Ising model on the square-kagome lattice, with J₁, J₂, J₆ and h

The infinite square-kagome lattice has sites (−1,−1), (1,−1), (−1,1), (1,1) of type A and (3,0), (0,3) of type B, repeated with periods (6,0) and (0,6), with metric R² = x² + y². Each site has a spin σ = ±1, and H = Σ J σᵢσⱼ − Σ h σᵢ, counting each pair once, with couplings labelled by symmetry class.

class | R² | example | pairs per site
1 | 4 | (−1,1) to (1,1), A–A | 2/3
2 | 5 | (1,1) to (3,0), A–B | 4/3
6 | 18 | (3,0) to (0,3), B–B | 2/3

Bound the ground-state energy per site, E₀, for (J₁, J₂, J₆, h) = (−3, −1, 1, 1), (3, 2, −1, 1), (4, −1, 1, 1), (4, 4, 1, 6) and (−4, 1, 2, 2).

With spatial averages M = ⟨σ⟩ and C = ⟨σᵢσⱼ⟩, the energy per site is E = (2/3)J₁C₁ + (4/3)J₂C₂ + (2/3)J₆C₆ − (2/3)hM_A − (1/3)hM_B. An inequality that holds in every state of a small cluster can be averaged over all the cluster's symmetry images. That makes it a linear constraint on these moments in any configuration, periodic or not. Below, a, b, c, … are the values on a cluster's sites, in order, and brackets give the classes of their pairs. Each step adds a constraint that the last optimum violates, and minimizes E again. The steps were picked from a wider search, with the final certificate known.

For (−3, −1, 1, 1), E = −(2/3)M_A − (1/3)M_B − 2C₁ − (4/3)C₂ + (2/3)C₆. Term by term, E ≥ −5 at the moments (M_A, M_B, C₁, C₂, C₆) = (1, 1, 1, 1, −1).
On the pair a (3,0), b (0,3) [types BB; in class 6], L₁ = ⟨(1−a)(1−b)⟩ = 1 − 2M_B + C₆ ≥ 0. It was −2 at the last optimum; now linear programming gives E ≥ −14/3 at (1, 0, 1, 1, −1).
On (3,0), (1,1) [types BA; in class 2], L₂ = ⟨(1+a)(1−b)⟩ = 1 − M_A + M_B − C₂ ≥ 0. It was −1; now E ≥ −4 at (0, 0, 1, 1, −1).
On the triangle a (3,0), b (1,1), c (0,3) [types BAB; ab, bc in class 2; ac in 6], ⟨(a−b+c)²⟩ = 3 − 4C₂ + 2C₆ ≥ 1, as the sum is odd, so L₃ = 1 − 2C₂ + C₆ ≥ 0. It was −2; now E ≥ −11/3 at (1, 1, 1, 1, 1).
The certificate is E + 11/3 = (1/6)L₁ + (1/2)L₃ + (2/3)(1 − M_A) + 2(1 − C₁) + (1/3)(1 − C₂), in which no term is negative. From above, a search of periodic cells suggests σ = +1 everywhere. Per cell 0 of 4, 0 of 8 and 0 of 4 pairs are antiparallel, which matches the optimum, so E₀ = −11/3.
Relative to the ordering energy (a uniformly random configuration’s energy minus this one’s), 11/3, the gap went 36%, 27%, 9.1%, 0, and dropping one constraint reopens it to 9.1% (L₃). Dropping just L₁ costs nothing. For general couplings the multipliers are h/6 on L₁, (4J₆ − h)/6 on L₃, 2h/3 on (1 − M_A), −2J₁/3 on (1 − C₁) and (h − 4J₂ − 4J₆)/3 on (1 − C₂). Varying h alone, the proof holds for 0 ≤ h ≤ 4.

For (3, 2, −1, 1), E = −(2/3)M_A − (1/3)M_B + 2C₁ + (8/3)C₂ − (2/3)C₆. With L₁ to L₃, E ≥ −19/3 at (1, 1, −1, −1, 1).
On (−1,1), (1,1) [types AA; in class 1], L₄ = ⟨(1−a)(1−b)⟩ = 1 − 2M_A + C₁ ≥ 0. It was −2; now E ≥ −17/3 at (0, 1, −1, −1, 1).
On the sites of L₂, L₅ = ⟨(1−a)(1−b)⟩ = 1 − M_A − M_B + C₂ ≥ 0. It was −1; now E ≥ −16/3 at (0, 0, −1, −1, 1).
On (1,−1), (3,0), (1,1) [types ABA; ac in 1; ab, bc in 2], (a+b+c)² ≥ 1 gives L₆ = 1 + C₁ + 2C₂ ≥ 0. It was −2; now E ≥ −3 at (0, 1, −1, 0, 1).
The certificate is E + 3 = (1/3)L₄ + (4/3)L₆ + (1/3)(1 − M_B) + (1/3)(1 + C₁) + (2/3)(1 − C₆). Take σ = −1 only where x − y ≡ 1, 2 mod 3 (6-site cell). Per cell 4 of 4, 4 of 8 and 0 of 4 pairs are antiparallel, which matches the optimum, so E₀ = −3.
Relative to the ordering energy, 3, the gap went 111%, 89%, 78%, 0, and dropping one constraint reopens it to 11% (L₄) or 78% (L₆). As C₂ = (1/2)L₆ − (1/2)(1 + C₁), any configuration within ε of E₀ has −(3/2)ε ≤ C₂ ≤ (3/8)ε.

For (4, −1, 1, 1), E = −(2/3)M_A − (1/3)M_B + (8/3)C₁ − (4/3)C₂ + (2/3)C₆. With L₁ to L₆, E ≥ −11/3 at (0, 1, −1, 1, 1).
On the sites of L₆, (a−b+c)² ≥ 1 gives L₇ = 1 + C₁ − 2C₂ ≥ 0. It was −2; now E ≥ −10/3 at (0, 0, −1, 0, −1).
The certificate is E + 10/3 = (1/6)L₁ + (1/2)L₃ + (1/3)L₄ + (1/6)L₇ + (13/6)(1 + C₁). Take σ = −1 only where 2x − y ≡ 0, 1, 5 mod 6 (6-site cell). Per cell 4 of 4, 4 of 8 and 4 of 4 pairs are antiparallel, which matches the optimum, so E₀ = −10/3.
Relative to the ordering energy, 10/3, the gap went 10%, 0, and dropping one constraint reopens it to 10% (L₁), 20% (L₄) or 10% (L₇). Dropping just L₃ costs nothing. For general couplings the multipliers are h/6 on L₁, (4J₆ − h)/6 on L₃, h/3 on L₄, (h − 4J₂ − 4J₆)/6 on L₇ and (4J₁ + 4J₂ + 4J₆ − 3h)/6 on (1 + C₁). Varying h alone, the proof holds for 0 ≤ h ≤ 4. Above 4 the structure is beaten by σ = −1 only where x − y ≡ 1, 2 mod 3 (6-site cell), with moments (0, 1, −1, 0, 1).

For (4, 4, 1, 6), E = −4M_A − 2M_B + (8/3)C₁ + (16/3)C₂ + (2/3)C₆. With L₁ to L₇, E ≥ −16/3 at (1, −1, 1, −1, −1).
On the sites of L₃, (a+b+c)² ≥ 1 gives L₈ = 1 + 2C₂ + C₆ ≥ 0. It was −2; now E ≥ −44/9 at (1/3, 1/3, −1/3, −1/3, −1/3).
On (0,−3), (−3,0), (1,1) [types BBA; ac, bc in a further class 5, with R² = 17; ab in 6], (a+b−c)² ≥ 1 gives 1 + C₆ − 2C₅ ≥ 0. On a (3,0), b (−1,1), c (1,1), d (0,3) [types BAAB; bc in 1; ac, bd, cd in 2; ab in 5; ad in 6], ⟨(a+b+c+d−1)²⟩ = 5 − 4M_A − 4M_B + 2C₁ + 6C₂ + 2C₆ + 2C₅ ≥ 1, so 2 − 2M_A − 2M_B + C₁ + 3C₂ + C₆ + C₅ ≥ 0. Adding these two with weights 1 and 2 cancels C₅ and leaves L₉ = 5 − 4M_A − 4M_B + 2C₁ + 6C₂ + 3C₆ ≥ 0. It was −4/3; now E ≥ −14/3 at (1/2, 0, 0, −1/2, 0).
The certificate is E + 14/3 = L₄ + (4/3)L₅ + (4/3)L₆ + (1/6)L₈ + (1/6)L₉. Take σ = −1 only where x − y ≡ 2, 4, 9 mod 12 (12-site cell). Per cell 4 of 8, 12 of 16 and 4 of 8 pairs are antiparallel, which matches the optimum, so E₀ = −14/3.
Relative to the ordering energy, 14/3, the gap went 14%, 4.8%, 0, and dropping one constraint reopens it to 38% (L₄), 29% (L₅), 57% (L₆), 4.8% (L₈) or 4.8% (L₉). The simpler choice of σ = −1 only where x − y ≡ 1, 2 mod 3 (6-site cell) has moments (0, 1, −1, 0, 1), so the certificate's nonzero terms are L₈ = 2 and L₉ = 2, and it lies (1/6)·2 + (1/6)·2 = 2/3 above the lower bound.

For (−4, 1, 2, 2), E = −(4/3)M_A − (2/3)M_B − (8/3)C₁ + (4/3)C₂ + (4/3)C₆. With L₁ to L₉, E ≥ −16/3 at (1, 0, 1, 0, −1).
The certificate is E + 16/3 = (1/3)L₁ + (2/3)L₈ + (4/3)(1 − M_A) + (8/3)(1 − C₁) + (1/3)(1 + C₆). Take σ = −1 only where y ≡ 0 mod 2 (6-site cell). Per cell 0 of 4, 4 of 8 and 4 of 4 pairs are antiparallel, which matches the optimum, so E₀ = −16/3.
Relative to the ordering energy, 16/3, dropping one constraint reopens the gap to 2.5% (L₈). Dropping just L₁ costs nothing. As M_B = −(1/2)L₁ + (1/2)(1 + C₆), any configuration within ε of E₀ has −(3/2)ε ≤ M_B ≤ (3/2)ε.

The searches whose results were kept took 0.4 s.